Exactly solvable pieces for the spin-1/2 Heisenberg model on the doubled hexagonal close-packed lattice, J = (1, 1, 1)

Spins 1/2 sit on the infinite doubled hexagonal close-packed lattice (two copies, or layers, joined site by site). Its 3D cell has four sites (A1 to A4), and A1(1,0,0) is A1 shifted by (1,0,0) cells. Each cell's 26 bonds form three symmetry classes:
class 1, J₁ = 1: A1–A1(1,0,0), A1–A1(0,1,0), A1–A1(1,1,0), A2–A2(1,0,0), A2–A2(0,1,0), A2–A2(1,1,0), A3–A3(1,0,0), A3–A3(0,1,0), A3–A3(1,1,0), A4–A4(1,0,0), A4–A4(0,1,0), A4–A4(1,1,0) (in a layer, making sheets)
class 2, J₂ = 1: A1–A3, A1–A3(−1,0,0), A1–A3(0,1,0), A1–A3(0,0,−1), A1–A3(−1,0,−1), A1–A3(0,1,−1), A2–A4, A2–A4(−1,0,0), A2–A4(0,1,0), A2–A4(0,0,−1), A2–A4(−1,0,−1), A2–A4(0,1,−1) (in a layer, making separate nets)
class 3, J₃ = 1: A1–A2, A3–A4 (rungs, making dimers)
H = Σ J Sᵢ·Sⱼ counts each bond once, with ħ = 1. Bound the ground-state energy per site, e.

Decimal bounds are rounded outwards (lower ones down, upper ones up). Gaps and percentages come from the printed numbers.

Let cₖ be the mean of ⟨S·S⟩ over class k. The classes have 3, 3 and 1/2 bonds per site, so e = 3c₁ + 3c₂ + (1/2)c₃. An operator inequality on a small piece, averaged over its symmetry copies, constrains c₁, c₂ and c₃ in any state. Minimizing e under such constraints gives a lower bound. A piece's sites are numbered as listed, and a sum of spins shares its letter with its quantum number.

Single bonds allow −3/4 ≤ c₁, c₂, c₃ ≤ 1/4, so e ≥ −39/8, with the optimum c = (−3/4, −3/4, −3/4).

Stars.
(a) On the 13-arm star {A1, A2, A3, A1(1,0,0), A1(−1,0,0), A1(0,1,0), A1(0,−1,0), A3(−1,0,0), A3(0,1,0), A3(0,0,−1), A1(1,1,0), A1(−1,−1,0), A3(−1,0,−1), A3(0,1,−1)}, K = S₂+…+S₁₄ and T = S₁+K give S₁·K = (1/2)T(T+1) − (1/2)K(K+1) − 3/8, with minimum −15/4 at (K, T) = (13/2, 6) (next −13/4 at (11/2, 5), then −11/4 at (9/2, 4)). Its six class-1, six class-2 and one class-3 bonds give 6c₁ + 6c₂ + c₃ ≥ −15/4, which the last optimum's −39/4 violates.
By (a), e = (1/2)(6c₁ + 6c₂ + c₃) ≥ −15/8, now at c = (−1/3, −1/4, −1/4).

Simplices gain nothing, as c = (−1/4, −1/4, −3/4) has the same energy and satisfies the earlier ones and all 3 inequalities kept for these pieces, which aren't listed here.

Complete multipartite pieces.
(b) On the triangular bipyramid {A1, A1(1,0,0), A1(0,−1,0), A3, A3(0,0,−1)}, K = S₄+S₅ and T = S₁+S₂+S₃+K give S₁·S₂ + S₁·S₃ + S₁·K + S₂·S₃ + S₂·K + S₃·K = (1/2)T(T+1) − (1/2)K(K+1) − 9/8, with minimum −7/4 at (K, T) = (1, 1/2) (next −3/4 at (0, 1/2), then −1/4 at (1, 3/2)). Its bonds 1–2, 1–3, 2–3 (class 1) and 1–4, 1–5, 2–4, 2–5, 3–4, 3–5 (class 2) give 3c₁ + 6c₂ ≥ −7/4, which the last optimum's −9/4 violates.
The new optimum also rests on a piece of an earlier kind.
(c) On the triangle {A1, A1(1,0,0), A1(1,1,0)}, T = S₁+S₂+S₃ gives S₁·S₂ + S₁·S₃ + S₂·S₃ = (1/2)T(T+1) − 9/8, with minimum −3/4 at T = 1/2 (next 3/4 at 3/2). Its three bonds of class 1 give 3c₁ ≥ −3/4, which the last optimum's −3/4 just meets.
By c₃ ≥ −3/4, (c) and (b), e = (1/2)c₃ + (1/2)(3c₁) + (1/2)(3c₁ + 6c₂) ≥ −3/8 − 3/8 − 7/8 = −13/8, now at c = (−1/4, −1/6, −3/4).

Pieces with weighted inner bonds.
(d) On the 6-site piece {A1, A1(1,0,0), A1(1,1,0), A1(0,−1,0), A3, A3(0,0,−1)}, K = S₁+S₂, L = S₅+S₆, M = S₄+L, N = S₃+M and T = K+N give 3K·N + 2S₄·L + 6S₁·S₂ = (3/2)T(T+1) − (3/2)N(N+1) + M(M+1) − L(L+1) + (3/2)K(K+1) − 21/4, with minimum −13/2 at (K, L, M, N, T) = (0, 1, 1/2, 0, 0), (0, 1, 1/2, 1, 1), (1, 1, 1/2, 1, 0) and (1, 1, 3/2, 2, 1) (next −9/2). Its five class-1 and six class-2 bonds, counted with their weights, give 18c₁ + 16c₂ ≥ −13/2, which the last optimum's −43/6 violates.
(e) On the 8-site piece {A1, A2, A1(1,0,0), A1(0,−1,0), A1(−1,0,0), A1(−1,−1,0), A1(0,1,0), A1(1,1,0)}, K = S₃+S₄, L = S₅+S₆, M = S₇+S₈, N = S₂+K+L+M and T = S₁+N give 2S₁·N + S₇·S₈ + S₅·S₆ + S₃·S₄ = T(T+1) − N(N+1) + (1/2)M(M+1) + (1/2)L(L+1) + (1/2)K(K+1) − 3, with minimum −15/4 at (K, L, M, N, T) = (0, 0, 0, 1/2, 0), (0, 0, 1, 3/2, 1), (0, 1, 1, 5/2, 2) and (1, 1, 1, 7/2, 3) (next −11/4), up to swapping like groups of sites. Its bonds 1–3, 1–4, 1–5, 1–6, 1–7, 1–8, 3–4, 5–6, 7–8 (class 1) and 1–2 (class 3), counted with their weights, give 15c₁ + 2c₃ ≥ −15/4, which the last optimum's −21/4 violates.
(f) On the 8-site piece {A1, A2, A3, A3(−1,0,0), A3(0,1,0), A3(0,0,−1), A3(−1,0,−1), A3(0,1,−1)}, K = S₃+S₄+S₅, L = S₆+S₇+S₈, M = S₂+K+L and T = S₁+M give 3S₁·M + S₆·S₇ + S₆·S₈ + S₇·S₈ + S₃·S₄ + S₃·S₅ + S₄·S₅ = (3/2)T(T+1) − (3/2)M(M+1) + (1/2)L(L+1) + (1/2)K(K+1) − 27/8, with minimum −21/4 at (K, L, M, T) = (1/2, 1/2, 3/2, 1), (1/2, 3/2, 5/2, 2) and (3/2, 3/2, 7/2, 3) (next −15/4), up to swapping like groups of sites. Its six class-1, six class-2 and one class-3 bonds, counted with their weights, give 6c₁ + 18c₂ + 3c₃ ≥ −21/4, which the last optimum's −27/4 violates.
By (d), (e) and (f), e = (3/49)(18c₁ + 16c₂) + (4/49)(15c₁ + 2c₃) + (11/98)(6c₁ + 18c₂ + 3c₃) ≥ −39/98 − 15/49 − 33/56 = −507/392, now at c = (−41/196, −67/392, −15/49).

Trial states give upper bounds.
Put A2 and A3 down and A1 and A4 up, reversing with each step along the second axis. Then 8 of 12, 8 of 12 and 2 of 2 bonds are antiparallel, so c = (−1/12, −1/12, −1/4) and e ≤ −5/8 = −0.625.
On each antiparallel bond, with i up and j down, now apply exp(−2iθ SˣᵢSʸⱼ), and write s = sin θ, u = cos θ. These gates commute, and a partner of spin S shortens a site's mean spin by u^(2S). Summing 2S over a site's partners gives m = 9. With g = uᵐ⁻¹, a gated bond's ⟨S·S⟩ is multiplied by gᵢgⱼ + s(gᵢ + gⱼ), and any other's by u^(2S) for each partner that its ends don't share:
  c₁ = (1/12)u¹⁰ − (1/6)u¹⁶ − (1/3)su⁸
  c₂ = (1/12)u¹⁰ − (1/6)u¹⁶ − (1/3)su⁸
  c₃ = −(1/4)u¹⁶ − (1/2)su⁸
At s = 0.15, c ≈ (−0.1102, −0.1102, −0.2769) and e ≤ −0.7996.

Each row keeps the pieces above it, except in the last column. Gaps run from the exact fractions above to the −0.7996 of the gated state, relative to its magnitude.
pieces added | inequalities kept for these pieces (the strongest for each left side) | e ≥ | gap | e ≥ from these and single bonds
single bonds | 6 | −4.8750 | 510% | −4.8750
stars | 13 | −1.8750 | 134% | −1.8750
simplices | 3 | −1.8750 | 134% | −1.8750
complete multipartite pieces | 8 | −1.6250 | 103% | −1.7917
pieces with weighted inner bonds | 60 | −1.2934 | 62% | −1.2934
The last column also rests on:
  c₁ + 2c₂ ≥ −3/4, from equal weights on the triangle {A1, A3, A3(0,1,0)}
  2c₁ + 2c₃ ≥ −2, from equal weights on the square {A1, A2(1,0,0), A2, A1(1,0,0)} (opposite corners first)
  4c₁ + 4c₂ ≥ −2, from equal weights on the square pyramid {A3, A1, A3(1,1,0), A1(1,0,0), A3(0,1,0)}
  for simplices, e = (1/2)c₃ + (1/2)(3c₁) + (3/2)(c₁ + 2c₂) ≥ −3/8 − 3/8 − 9/8 = −15/8
  for complete multipartite pieces, e = (1/4)(2c₁ + 2c₃) + (1/2)(4c₁ + 4c₂) + (1/6)(3c₁ + 6c₂) ≥ −1/2 − 1 − 7/24 = −43/24
Of the inequalities kept in all rows together, 75 aren't printed above, as no bound in the table needs them.

So −1.2934 ≤ e ≤ −0.7996. The gated state leaves slack 2.7532 in (d), 1.5432 in (e) and 1.7745 in (f). Multiplied by 3/49, 4/49 and 11/98, that is 34%, 26% and 40% of the gap of 0.4938. With e ≤ −0.7996, single bonds and the lettered inequalities force −0.250 ≤ c₁ ≤ 0.038; −0.311 ≤ c₂ ≤ 0.009.

Varying J₂ alone also uses:
  6c₁ + 18c₂ ≥ −9/2, from weights 3 (1–2, 1–3, 1–4, 1–5, 1–6, 1–7) and 1 (2–3, 2–4, 3–4, 5–6, 5–7, 6–7) on the 7-site piece {A1, A3, A3(−1,0,0), A3(0,1,0), A3(0,0,−1), A3(−1,0,−1), A3(0,1,−1)}
The bound is then a broken line:
J₂ | optimal c | e ≥
0 to 3/11 | (−3/20, −7/60, −3/4) | −33/40 − (7/20)J₂
3/11 to 43/27 | (−41/196, −67/392, −15/49) | −153/196 − (201/392)J₂
43/27 to 2 | (−15/76, −7/38, −1/4) | −109/152 − (21/38)J₂